A moment hierarchy for Ni₁₇ as a ring of 17 with second-neighbour bonds

All 17 sites are Ni²⁺ (s = 1). H = Σ J Sᵢ·Sⱼ over 34 bonds (model values, cm⁻¹):
J = 12 on the path 1–2–…–17, 1–3, 1–16, 1–17, 2–4, 2–17, 3–5, 4–6, 5–7, 6–8, 7–9, 8–10, 9–11, 10–12, 11–13, 12–14, 13–15, 14–16, 15–17
It has 1.3×10⁸ states and 34 site symmetries. Enclose its ground-state energy E₀.

Bounds are rounded outwards (lower ones down, upper ones up), and μ is rounded up. Gaps and percentages come from the printed bounds.

Luttinger–Tisza. The matrix J has det(x − J) = (x − 48)(x⁸ + 24x⁷ − 1584x⁶ − 53568x⁵ + 41472x⁴ + 16174080x³ + 170201088x² + 537477120x + 429981696)². Its lowest eigenvalue is about −26.973 (2-fold), so J + μ ⪰ 0 for μ = 26.98. Then H + ½Σ μSᵢ² is a sum of squares, and E₀ ≥ −½Σ μ s(s+1) = −½(17×26.98×2) ≥ −458.66. With s² instead, unentangled states have ⟨H⟩ ≥ −229.33.

Or split H into solvable pieces and their symmetry images, and add up the minima. S(A) sums the spins on the sites A:
  3 S₁·S(3,16) ≥ −3×1×(2 + 1) = −9 [17 images]
  3 S(1,2,3)² ≥ 0 [17 images]
Pairs in several pieces get their full J: 2×6 = 12 on 1–2; 6 + 2×3 = 12 on 1–3 (and pairs equivalent by symmetry). Subtract the squares' s(s+1) terms, 153×2 = 306. So E₀ ≥ −17×9 − 306 = −459. Luttinger–Tisza's optimum would make 3 S₁·S(3,16) ≈ −10.2, below its minimum.

Singlets on 1–2, 4–6, 5–7, 8–10, 9–11, 12–14, 13–15, 16–17 give E₀ ≤ −8×24 = −192.

Matrix-product states of spin 0 keeping 10, 30, 100 and 300 multiplets (7 s) certify E₀ ≤ −303.54, −311.10, −312.36 and −312.41. From below, minimize ⟨H⟩ over moments that obey ⟨O†O⟩ ≥ 0 for O in a growing span of operators, and two commutator conditions that any ground state meets. Quadratics are Sᵢ·Sⱼ, Sᵢ×Sⱼ and the symmetric traceless tensors SᵢᵃSⱼᵇ (also with i = j). Gaps are relative to the best trial energy, −312.41:
  the identity and the 17 spins, which is Luttinger–Tisza with the best μ (8 moments, <0.1 s): E₀ ≥ −458.55, gap 47%
  + quadratics on the 34 bonds (94 moments, 0.1 s): E₀ ≥ −330.75, gap 5.9%
  + quadratics on 68 pairs within distance 2 (225 moments, 0.2 s): E₀ ≥ −327.68, gap 4.9%
  + quadratics on all 136 pairs (332 moments, 0.6 s): E₀ ≥ −325.39, gap 4.2%
  + ⟨[H, Sᵢ·Sⱼ×Sₖ]⟩ = 0 (332 moments, 0.4 s): E₀ ≥ −325.14, gap 4.1%
  + ⟨[O†, [H, O]]⟩ ≥ 0 (332 moments, 2 s): E₀ ≥ −322.84, gap 3.3%
  + Sᵢ(Sⱼ·Sₖ) and Sᵢ·Sⱼ×Sₖ on connected sites (1457 moments, 6 s): E₀ ≥ −316.53, gap 1.3%
So −18.620 ≤ E₀/17 ≤ −18.377. Entanglement gains at least −229.33 + 312.41 = 83.08 cm⁻¹, and the enclosure's width, 4.12, is 5.0% of that.

The quadratics gain 133.16 in reaching −325.39. That bound falls to −336.83 (9% of the gain lost) without Sᵢ·Sⱼ, falls to −384.75 (45% of the gain lost) without Sᵢ×Sⱼ and falls to −325.65 (under 1% of the gain lost) without the tensors.

Uncertified mean ⟨Sᵢ·Sⱼ⟩ in the last relaxation (trial state in brackets), for 119 of the 136 pairs:
  distance 1: −0.362 (−0.360) on 17 pairs like 1–2, −1.189 (−1.172) on 17 pairs like 1–3
  distance 2: 0.605 (0.596) on 17 pairs like 1–4, 0.405 (0.387) on 17 pairs like 1–5
  distance 3: −0.676 (−0.665) on 17 pairs like 1–6, 0.007 (0.012) on 17 pairs like 1–7
  distance 4: 0.553 (0.542) on 17 pairs like 1–8
The pieces' gap of 47% arises as the trial state's unrounded correlations give 3 S₁·S(3,16) ≈ −7.0 against −9 and 3 S(1,2,3)² ≈ 6.7 against 0.

With ⟨H⟩ at most the trial energy, quadratics and commutators certify that in any ground state ⟨Sᵢ·Sⱼ⟩, averaged over the 17 pairs like 1–2, is in [−0.577, −0.205], out of [−2, 1]. Likewise S(S+1) ≤ 4.8, so the total spin is at most 1.